7 repelling beads joined by 11 springs

Classical beads a to g move in three dimensions. Each of the springs ab, ae, af, bc, bf, cd, cg, de, df, dg, ef has the energy r²/2, and each of the 21 pairs of beads adds 1/r, r being their distance. Springs can cross. Enclose the lowest energy E₀.

Bounds are rounded outwards (lower ones down, upper ones up), the best c down, and energies in other dimensions up. Gaps come from the printed bounds.

For any w > 0, 1/r ≥ m(w) − wr²/2 with m = (3/2)w^(1/3), and equality at w = 1/r³. Giving each pair a weight w leaves Σ m(w) plus a quadratic form in the positions, with the matrix Ω = L − L(w), where L is the springs' graph Laplacian and L(w) that of the weights. So Ω ⪰ 0 proves E₀ ≥ Σ m(w).

Equal weights. The degrees are 3, 3, 3, 4, 3, 4, 2, and det(λ − L) = λ(λ⁶ − 22λ⁵ + 195λ⁴ − 886λ³ + 2158λ² − 2638λ + 1239). Its lowest nonzero root, 1.2171, must cover the eigenvalue 7w of L(w), so w = 0.1738 (rounded down) and E₀ ≥ 17.57.

Paths. There are 11, 9, 1 pairs at graph distances D = 1, 2, 3. Try w = c/D³. By Cauchy–Schwarz a pair's r² is at most D times the sum of r² along a shortest path, so it loads each spring there by c/D², shared equally among such paths. The eight heaviest loads, divided by c, are
bc: 1 + 3/4 + (1/3)/9 = 1.787
de df: 1 + (5/2)/4 + (1/3)/9 = 1.662
dg: 1 + 2/4 + (2/3)/9 = 1.5741
cd: 1 + 2/4 = 1.5
ab: 1 + (3/2)/4 + (1/3)/9 = 1.412
bf: 1 + (3/2)/4 = 1.375
ae cg: 1 + 1/4 + (1/3)/9 = 1.287
af: 1 + (1/2)/4 + (1/3)/9 = 1.162
Loads up to 1 keep Ω ⪰ 0, so c ≈ 0.5596. The unrounded c gives m ≈ 1.2361, 0.6180, 0.4120 and E₀ ≥ 19.57. Testing Ω directly allows c = 0.6626, for 20.70.

Free weights. E is convex in the Gram matrix of the beads, so its minimum in 6 dimensions is easy to find, and its unrounded distances give the best w, here rounded down.
pairs | D | r | w | m
ab | 1 | 1.192 | 0.591 | 1.25879
ae | 1 | 1.172 | 0.62 | 1.27905
af | 1 | 0.983 | 1.05 | 1.52459
bc | 1 | 1.319 | 0.435 | 1.13655
bf | 1 | 1.088 | 0.776 | 1.37841
cd | 1 | 1.134 | 0.685 | 1.32227
cg | 1 | 1.090 | 0.772 | 1.37604
de | 1 | 1.275 | 0.482 | 1.17609
df | 1 | 1.181 | 0.606 | 1.26935
dg | 1 | 1.185 | 0.601 | 1.26585
ef | 1 | 0.968 | 1.1 | 1.54842
ac | 2 | 2.233 | 0.0898 | 0.67171
ad | 2 | 1.922 | 0.14 | 0.77887
bd | 2 | 1.641 | 0.226 | 0.91368
be | 2 | 1.788 | 0.174 | 0.83742
bg | 2 | 2.316 | 0.0805 | 0.64767
ce | 2 | 2.141 | 0.101 | 0.69855
cf | 2 | 1.666 | 0.216 | 0.90000
eg | 2 | 2.440 | 0.0688 | 0.61464
fg | 2 | 2.253 | 0.0874 | 0.66567
ag | 3 | 2.973 | 0.038 | 0.50430
Ω has the diagonal 0.471, 0.718, 0.701, 1.26, 0.454, 0.165, 0.352, and exact elimination finds only the positive pivots 0.471, 0.362, 0.03, 0.356, 0.007, 0.002. So E₀ ≥ 21.767. Weights of 14 digits (<0.01 s) give 21.780370, and with the best of 150 descents in 3D,
21.780370 ≤ E₀ ≤ 21.780371.

Relative to the upper bound, the gap is 19% with equal weights, 10% with paths, 5.0% with the best c and under 0.0001% with free weights. The relaxed optimum spans 3 dimensions (numerically), with Σx² = 6.40, 2.17, 0.240 along its principal axes. The best energies found in 1D (25.1377) and in 2D (21.8397) obey the same bound.